Lower bounds from smaller clusters, for charges (+5, −2, −2, −1) of masses (3, 3, 2, 1)

Four point charges move in continuous three-dimensional space, with H = Σ pᵢ²/2mᵢ + Σᵢ<ⱼ qᵢqⱼ/rᵢⱼ and ħ = 1. Particles 1 to 4 have charges +5, −2, −2, −1 and masses 3, 3, 2, 1. E is the bottom of the spectrum, at zero total momentum. Labels such as 12 name groups of particles. Bound E by splitting H.

Bounds are rounded outwards (lower ones down, upper ones up). Gaps, and percentages of them, come from the printed numbers.

If H is split into pieces, E is at least the sum of their ground energies. An attraction −g/r with kinetic energy νk²/2, where the momentum k is conjugate to the separation, has the ground energy −g²/(2ν). An isolated pair has ν = 1/mᵢ + 1/mⱼ:
attracting pairs | g | ν | energy alone
12 | 10 | 2/3 | −75
13 | 10 | 5/6 | −60
14 | 5 | 4/3 | −9.375

Drop the repulsions (23, 24, 34) and divide each particle's kinetic energy equally among its attractions. Rounded down, the pairs get ν₁₂ = 4/9; ν₁₃ = 11/18; ν₁₄ = 10/9, so E ≥ −½[100/(4/9) + 100/(11/18) + 25/(10/9)] ≥ −205.57. Better, particle 1 gives 0.75 to 12 and 0.25 to 13. Then ν₁₂ = ν₁₃ = 7/12; ν₁₄ = 1, and E ≥ −½[2 × 100/(7/12) + 25/1] ≥ −183.93.

At zero total momentum p₁ can be eliminated, and any combination Σcₙpₙ with cⱼ − cᵢ = 1 (and c₁ = 0) is conjugate to the separation of i and j. A semidefinite program picks
k₁₂ = p₂ + 0.29p₃ + 0.4p₄, ν₁₂ = 0.635
k₁₃ = 0.19p₂ + p₃ + 0.29p₄, ν₁₃ = 0.777
k₁₄ = 0.03p₂ + 0.03p₃ + p₄, ν₁₄ = 1.164
To three decimals, Σνk² is 0.664p₂² + 0.831p₃² + 1.331p₄² + 0.666p₂·p₃ + 0.663p₂·p₄ + 0.668p₃·p₄, and twice the kinetic energy is 0.667p₂² + 0.833p₃² + 1.333p₄² + 0.667p₂·p₃ + 0.667p₂·p₄ + 0.667p₃·p₄. Unrounded, the latter minus the former is positive semidefinite. So E ≥ −½[100/0.635 + 100/0.777 + 25/1.164] ≥ −153.83.

A triple can also keep part of a repulsion. Each takes a positive part of the kinetic form, which fixes its three ν (rounded here, with their shares of the isolated values; the rest of each is spent in triples that lack that pair). Its energy is at least inf (hφ)/φ for its Hamiltonian h and any φ > 0 (Barta). Here log φ is a polynomial of 255 terms in compactified distances, and Bernstein expansions verify the infimum. With optimized shares:
123: potential −9.3/r₁₂ − 9.1/r₁₃ + 4/r₂₃, with ν₁₂ = 0.6182 (93%), ν₁₃ = 0.7484 (90%), ν₂₃ = 0.7295 (88%). Its pair 12 alone would have −69.95, and the triple is above −96.994.
124: potential −0.7/r₁₂ − 2.5/r₁₄ + 2/r₂₄, with ν₁₂ = 0.04786 (7.2%), ν₁₄ = 0.58173 (44%), ν₂₄ = 0.51616 (39%). Its pair 14 alone would have −5.372, and the triple is above −5.527.
134: potential −0.9/r₁₃ − 2.5/r₁₄ + 2/r₃₄, with ν₁₃ = 0.08375 (10%), ν₁₄ = 0.61319 (46%), ν₃₄ = 0.55534 (37%). Its pair 14 alone would have −5.096, and the triple is above −5.151.
So E ≥ −96.994 − 5.527 − 5.151 ≥ −107.68.

From above, 200 correlated Gaussians give E ≤ −107.09, in ball arithmetic. Relative to that energy:
pieces | E ≥ | gap | seconds
pairs, equal shares | −205.57 | 92% | –
pairs, tuned shares | −183.93 | 72% | –
pairs, mixed momenta | −153.83 | 44% | 0.02
triples | −107.68 | 0.55% | 57
Thus −107.68 ≤ E ≤ −107.09, from the row for triples. Triples close 99% of the gap that pairs leave.

The rest is uncertified. The triples' own trial energies add up to −107.25, so up to about 73% of their gap comes from bounding them, and the rest from the splitting. With the repulsions dropped, the best triples would give about −152. In the Gaussian state the repulsion is 29.5 (23), 1.94 (24) and 1.91 (34), or 71% of the pairs' gap of 46.74. Each triple's mean in that state exceeds its bound. The last column is the loss, relative to |E|, of the best splitting without that triple and its copies.
triple | mean | excess, over all copies | loss without it
123 | −96.788 | 0.206 | 33%
124 | −5.302 | 0.225 | 3.6%
134 | −5.005 | 0.146 | 3.4%

The relaxations' optimal ⟨1/r⟩, beside the Gaussian state's:
pairs | coupling | pairs' optimum | triples' optimum | Gaussians
12 | −10 | 15.7 | 14 | 14.0
13 | −10 | 12.9 | 10 | 10.2
14 | −5 | 4.30 | 1.2 | 0.977
23 | +4 | dropped | 7.3 | 7.38
24 | +2 | dropped | 1.1 | 0.968
34 | +2 | dropped | 1.1 | 0.957